Completing the square for a Coulomb-plus-cubic potential in three dimensions

(a) A particle in three dimensions has H = −∇² + V with V = 2r³ − 1/r (ħ²/2m = 1). E₀ is its lowest energy. Bound E₀ from below by factorizing H, and from above by a trial state.
(b) E₀ is its lowest energy with angular momentum ℓ = 1. The rest is as in (a).
(c) E₀ is its lowest energy with angular momentum ℓ = 3. The rest is as in (a).

Bounds are rounded outwards (lower ones down, upper ones up). Gaps, and the percentages by which bounds miss, come from the rounded numbers as printed.

(a) The ground state has no node, so work among radial states. Here ∇²ψ = ψ″ + 2ψ′/r, with weight r².

For real W(r), integrating ‖ψ′ + Wψ‖² by parts gives H = A†A + U, with A = d/dr + W and U = V + div W − W², where div W = W′ + 2W/r (it is enough to treat ψ that vanish near r = 0). As A†A ≥ 0, E₀ ≥ inf U, and a number lies under U if the difference can be written with no negative term.

With W = a, U = 2r³ − a² + (2a − 1)/r, and inf U is largest near a = 1.36. For W = 1,
  div W = 2/r and W² = 1
  U = 2r³ − 1 + 1/r
  r(U − 13/12) = 2r⁴ − 25r/12 + 1 = 2(r² − 5/12)² + (5/3)(r − 5/8)² + 1/576 ≥ 0
so E₀ ≥ 13/12 > 1.083.

With W = br + a/r, U = 2r³ − b²r² + 3b − 2ab − 1/r + (a − a²)/r², and inf U is largest near a = 0.137 and b = 1.85. For W = 11r/6 + 7/(48r),
  div W = 11/2 + 7/(48r²) and W² = 121r²/36 + 77/144 + 49/(2304r²)
  U = 2r³ − 121r²/36 + 715/144 − 1/r + 287/(2304r²)
  r²(U − 27/10) = 2r⁵ − 121r⁴/36 + 1631r²/720 − r + 287/2304 = (r − 1)²[2r(r − 1/3)² + (71/36)(r − 1/4)² + 5r/384 + 1/768] + 11r³/384 + r²/11520 ≥ 0
so E₀ ≥ 27/10 = 2.7.

Upper bound. The mean energy of any trial state is at least E₀. The state ψ = e^(−a²r²/2) has ⟨rⁿ⁺²⟩/⟨rⁿ⟩ = (n + 3)/(2a²) and ⟨r⟩ = 2/(√π·a), and kinetic energy 3a²/2. So ⟨H⟩ = 3a²/2 + 8/(√π·a³) − 2a/√π, which has a minimum near a = 1.44, and a = 17/12 gives E₀ ≤ 289/96 + 13824/(4913√π) − 17/(6√π) < 3.000.

So 2.700 ≤ E₀ ≤ 3.000, a gap of 9.6% of the kinetic energy (3.11). Numerically (uncertified) E₀ ≈ 2.9857. On the same scale the lower bounds 1.083 and 2.700 miss it by 61% and 9.2%, and the upper by 0.46%. In the numerical state, and for the last W, ⟨A†A⟩ makes up 11% of E₀ − 27/10 and ⟨U − 27/10⟩ the other 89%.

(b) Writing ψ = rYf(r), with Y a spherical harmonic, makes f a radial function in 5 dimensions, with ∇²f = f″ + 4f′/r and weight r⁴.

For real W(r), integrating ‖f′ + Wf‖² by parts gives H = A†A + U, with A = d/dr + W and U = V + div W − W², where div W = W′ + 4W/r (it is enough to treat f that vanish near r = 0).

With W = a, U = 2r³ − a² + (4a − 1)/r, and inf U is largest near a = 1.94. For W = 2,
  div W = 8/r and W² = 4
  U = 2r³ − 4 + 7/r
  r(U − 44/9) = 2r⁴ − 80r/9 + 7 = r(r − 1)²(2r + 4) + 6(r − 29/27)² + 19/243 ≥ 0
so E₀ ≥ 44/9 > 4.888.

Upper bound. The state f = e^(−a²r²/2) has ⟨rⁿ⁺²⟩/⟨rⁿ⟩ = (n + 5)/(2a²) and ⟨r⟩ = 8/(3√π·a), and kinetic energy 5a²/2. So ⟨H⟩ = 5a²/2 + 16/(√π·a³) − 4a/(3√π), which has a minimum near a = 1.43, and a = 7/5 gives E₀ ≤ 49/10 + 2000/(343√π) − 28/(15√π) < 7.137.

So 4.888 ≤ E₀ ≤ 7.137, a gap of 44% of the kinetic energy (5.13). Numerically (uncertified) E₀ ≈ 7.1160. On the same scale the lower bound misses it by 43%, and the upper by 0.41%. In the numerical state, ⟨A†A⟩ makes up 25% of E₀ − 44/9 and ⟨U − 44/9⟩ the other 75%.

(c) Writing ψ = r³Yf(r), with Y a spherical harmonic, makes f a radial function in 9 dimensions, with ∇²f = f″ + 8f′/r and weight r⁸.

For real W(r), integrating ‖f′ + Wf‖² by parts gives H = A†A + U, with A = d/dr + W and U = V + div W − W², where div W = W′ + 8W/r (it is enough to treat f that vanish near r = 0).

With W = a, U = 2r³ − a² + (8a − 1)/r, and inf U is largest near a = 2.89. For W = 3,
  div W = 24/r and W² = 9
  U = 2r³ − 9 + 23/r
  r(U − 271/21) = 2r⁴ − 460r/21 + 23 = 2(r² − 2)² + 8(r − 115/84)² + 5/882 ≥ 0
so E₀ ≥ 271/21 > 12.904.

With W = kr + b + a/r, U = 2r³ − k²r² − 2bkr − 2ak − b² + 9k + (−2ab + 8b − 1)/r + (7a − a²)/r², and inf U is largest near a = 0.849, b = −1.69 and k = 2.92. For W = 29r/10 − 83/50 + 21/(25r),
  div W = 261/10 − 332/(25r) + 147/(25r²) and W² = 841r²/100 − 2407r/250 + 19069/2500 − 1743/(625r) + 441/(625r²)
  U = 2r³ − 841r²/100 + 2407r/250 + 46181/2500 − 7182/(625r) + 3234/(625r²)
  r²(U − 461/30) = 2r⁵ − 841r⁴/100 + 2407r³/250 + 23293r²/7500 − 7182r/625 + 3234/625 = (r − 1)²[(r − 8/5)²(2r + 33057/16640) + 283r²/83200 + 1173r/26000] + (4489/97500)(r − 93/67)² ≥ 0
so E₀ ≥ 461/30 > 15.366.

Upper bound. The state f = e^(−a²r²/2) has ⟨rⁿ⁺²⟩/⟨rⁿ⟩ = (n + 9)/(2a²) and ⟨r⟩ = 128/(35√π·a), and kinetic energy 9a²/2. So ⟨H⟩ = 9a²/2 + 256/(7√π·a³) − 32a/(35√π), which has a minimum near a = 1.48, and a = 3/2 gives E₀ ≤ 81/8 + 2048/(189√π) − 48/(35√π) < 15.465.

So 15.366 ≤ E₀ ≤ 15.465, a gap of 1.0% of the kinetic energy (9.87). Numerically (uncertified) E₀ ≈ 15.4401. On the same scale the lower bounds 12.904 and 15.366 miss it by 26% and 0.75%, and the upper by 0.25%. In the numerical state, and for the last W, ⟨A†A⟩ makes up 3% of E₀ − 461/30 and ⟨U − 461/30⟩ the other 97%.